Uncertainty principles compared for a Coulomb-plus-linear potential in three dimensions

(a) A particle in three dimensions has H = −∇² + V with V = 4r − 10/r (ħ²/2m = 1). E₀ is its lowest energy. Find which inequalities for the kinetic energy T bound E₀, and how well.
(b) E₀ is its lowest energy with angular momentum ℓ = 1. The rest is as in (a).
(c) E₀ is its lowest energy with angular momentum ℓ = 2. The rest is as in (a).

Bounds are rounded outwards (lower ones down, upper ones up). Gaps and percentages come from the rounded numbers as printed.

(a) The ground state has no node, so work among radial states. Here ∇²ψ = ψ″ + 2ψ′/r, with weight r².

The radial field r^q has divergence (q + 2)r^(q − 1), so Cauchy–Schwarz gives 4T⟨r^(2q)⟩ ≥ (q + 2)²⟨r^(q − 1)⟩². The power means ⟨r^k⟩^(1/k) grow with k.

Hardy, q = −1. T ≥ (1/4)⟨1/r²⟩, so H ≥ U = 4r − 10/r + 1/(4r²), and
  r²(U + 100) = 4r³ + 100r² − 10r + 1/4 = 100(r − 1/20)² + 4r³ ≥ 0
gives E₀ ≥ −100.

Coulomb, q = 0. With s = 1/⟨1/r⟩, T ≥ 1/s², while ⟨r⟩ ≥ s and ⟨1/r⟩ = 1/s. So ⟨H⟩ ≥ F = 4s − 10/s + 1/s², and
  s²(F + 97/4) = 4s³ + 97s²/4 − 10s + 1 = (s − 1/5)²(4s + 109/5) + (81/20)(s − 8/45)² ≥ 0
gives E₀ ≥ −97/4 = −24.25.

Heisenberg, q = 1. With s = √⟨r²⟩, T ≥ 9/(4s²). But ⟨r⟩ ≤ s and ⟨1/r⟩ ≥ 1/s point the wrong way for 4r and −10/r, so the minimum of 4s − 10/s + 9/(4s²), about −9.374, is not shown to be a bound. Numerically it lies above E₀.

Sharing T. A share α holds off the attraction, as αT − 10⟨1/r⟩ ≥ −25/α by q = 0, and the rest uses q = 1/2, with s = ⟨r⟩ and T ≥ 25/(16s²). The best share is near 0.98. For α = 39/40 the rest is at least F = 4s + 5/(128s²), and
  s²(F − 8/5) = 4s³ − 8s²/5 + 5/128 = 4s(s − 1/4)² + (2/5)(s − 5/16)² ≥ 0
gives E₀ ≥ −1000/39 + 8/5 = −4688/195 > −24.0411.

Upper bound. The mean energy of any trial state is at least E₀. The state ψ = e^(−ar) has ⟨rⁿ⁺¹⟩/⟨rⁿ⟩ = (n + 3)/(2a), and kinetic energy a². So ⟨H⟩ = a² + 6/a − 10a, which has a minimum near a = 5.11, and a = 41/8 gives E₀ ≤ 1681/64 + 48/41 − 205/4 = −62487/2624 < −23.8136.

So −24.0411 ≤ E₀ ≤ −23.8136, a gap of 0.87% of the kinetic energy (26.1). Numerically (uncertified) E₀ ≈ −23.81796. On the same scale the lower bounds −100.0000, −24.2500 and −24.0411 miss it by 292%, 1.7% and 0.85%, and the upper by 0.017%.

(b) Writing ψ = rYf(r), with Y a spherical harmonic, makes f a radial function in 5 dimensions, with ∇²f = f″ + 4f′/r and weight r⁴.

The radial field r^q has divergence (q + 4)r^(q − 1), so Cauchy–Schwarz gives 4T⟨r^(2q)⟩ ≥ (q + 4)²⟨r^(q − 1)⟩².

Hardy, q = −1. T ≥ (9/4)⟨1/r²⟩, so H ≥ U = 4r − 10/r + 9/(4r²), and
  r²(U + 75/8) = 4r³ + 75r²/8 − 10r + 9/4 = (r − 5/12)²(4r + 10/3) + (75/8)(r − 19/45)² ≥ 0
gives E₀ ≥ −75/8 = −9.375.

Coulomb, q = 0. With s = 1/⟨1/r⟩, T ≥ 4/s², while ⟨r⟩ ≥ s and ⟨1/r⟩ = 1/s. So ⟨H⟩ ≥ F = 4s − 10/s + 4/s², and
  s²(F + 17/5) = 4s³ + 17s²/5 − 10s + 4 = 4s(s − 7/10)² + 9(s − 2/3)² + s/25 ≥ 0
gives E₀ ≥ −17/5 = −3.4.

Heisenberg, q = 1. With s = √⟨r²⟩, T ≥ 25/(4s²). But ⟨r⟩ ≤ s and ⟨1/r⟩ ≥ 1/s point the wrong way for 4r and −10/r, so the minimum of 4s − 10/s + 25/(4s²), about 0.1936, is not shown to be a bound. Numerically it lies above E₀.

Sharing T. A share α holds off the attraction, as αT − 10⟨1/r⟩ ≥ −25/(4α) by q = 0, and the rest uses q = 1/2, with s = ⟨r⟩ and T ≥ 81/(16s²). The best share is near 0.83. For α = 4/5 the rest is at least F = 4s + 81/(80s²), and
  s²(F − 19/4) = 4s³ − 19s²/4 + 81/80 = 4s(s − 3/4)² + (5/4)(s − 9/10)² ≥ 0
gives E₀ ≥ −125/16 + 19/4 = −49/16 > −3.063.

Upper bound. The state f = e^(−ar) has ⟨rⁿ⁺¹⟩/⟨rⁿ⟩ = (n + 5)/(2a), and kinetic energy a². So ⟨H⟩ = a² + 10/a − 5a, which has a minimum near a = 3.04, and a = 3 gives E₀ ≤ 9 + 10/3 − 15 = −8/3 < −2.666.

A more flexible state does better. Take f = (1 + 3r/2)φ with φ = e^(−15r/4), so that f′/φ = −45r/8 − 9/4. Averaging over the normalized φ², ⟨rⁿ⁺¹⟩/⟨rⁿ⟩ = 2(n + 5)/15, so ⟨1/r⟩ = 15/8, ⟨r⟩ = 2/3, ⟨r²⟩ = 8/15 and ⟨r³⟩ = 112/225. Then
  norm = ⟨9r²/4 + 3r + 1⟩ = 6/5 + 2 + 1 = 21/5
  kinetic = ⟨2025r²/64 + 405r/16 + 81/16⟩ = 135/8 + 135/8 + 81/16 = 621/16
  potential = ⟨9r³ + 12r² − 37r/2 − 30 − 10/r⟩ = 112/25 + 32/5 − 37/3 − 30 − 75/4 = −15061/300
and E₀ ≤ (621/16 − 15061/300)/(21/5) = −13669/5040 < −2.712.

So −3.063 ≤ E₀ ≤ −2.712, a gap of 3.8% of the kinetic energy (9.16). Numerically (uncertified) E₀ ≈ −2.7165. On the same scale the lower bounds −9.375, −3.400 and −3.063 miss it by 73%, 7.5% and 3.8%, and the upper bounds −2.666 and −2.712 by 0.55% and 0.049%.

(c) Writing ψ = r²Yf(r), with Y a spherical harmonic, makes f a radial function in 7 dimensions, with ∇²f = f″ + 6f′/r and weight r⁶.

The radial field r^q has divergence (q + 6)r^(q − 1), so Cauchy–Schwarz gives 4T⟨r^(2q)⟩ ≥ (q + 6)²⟨r^(q − 1)⟩².

Hardy, q = −1. T ≥ (25/4)⟨1/r²⟩, so H ≥ U = 4r − 10/r + 25/(4r²), and
  r²(U − 4/25) = 4r³ − 4r²/25 − 10r + 25/4 = 4r(r − 1)² + (196/25)(r − 25/28)² ≥ 0
gives E₀ ≥ 4/25 = 0.16.

Coulomb, q = 0. With s = 1/⟨1/r⟩, T ≥ 9/s², while ⟨r⟩ ≥ s and ⟨1/r⟩ = 1/s. So ⟨H⟩ ≥ F = 4s − 10/s + 9/s², and
  s²(F − 8/3) = 4s³ − 8s²/3 − 10s + 9 = (s − 7/6)²(4s + 119/18) + (1/18)(s − 1/6)² ≥ 0
gives E₀ ≥ 8/3 > 2.666.

Heisenberg, q = 1. With s = √⟨r²⟩, T ≥ 49/(4s²). But ⟨r⟩ ≤ s and ⟨1/r⟩ ≥ 1/s point the wrong way for 4r and −10/r, so the minimum of 4s − 10/s + 49/(4s²), about 4.706, is not shown to be a bound. Numerically it lies above E₀.

Sharing T. A share α holds off the attraction, as αT − 10⟨1/r⟩ ≥ −25/(9α) by q = 0, and the rest uses q = 1/2, with s = ⟨r⟩ and T ≥ 169/(16s²). The best share is near 0.64. For α = 2/3 the rest is at least F = 4s + 169/(48s²), and
  s²(F − 36/5) = 4s³ − 36s²/5 + 169/48 = (s − 6/5)²(4s + 12/5) + 389/6000 ≥ 0
gives E₀ ≥ −25/6 + 36/5 = 91/30 > 3.033.

Upper bound. Take f = φ = r e^(−7r/2), so that f′/φ = 1/r − 7/2. Averaging over the normalized φ², ⟨rⁿ⁺¹⟩/⟨rⁿ⟩ = (n + 9)/7, so ⟨1/r²⟩ = 7/8, ⟨1/r⟩ = 7/8 and ⟨r⟩ = 9/7. Then
  kinetic = ⟨49/4 − 7/r + 1/r²⟩ = 49/4 − 49/8 + 7/8 = 7
  potential = ⟨4r − 10/r⟩ = 36/7 − 35/4 = −101/28
and E₀ ≤ 7 − 101/28 = 95/28 < 3.393.

So 3.033 ≤ E₀ ≤ 3.393, a gap of 5.2% of the kinetic energy (6.95). Numerically (uncertified) E₀ ≈ 3.3721. On the same scale the lower bounds 0.160, 2.666 and 3.033 miss it by 46%, 10% and 4.9%, and the upper by 0.30%.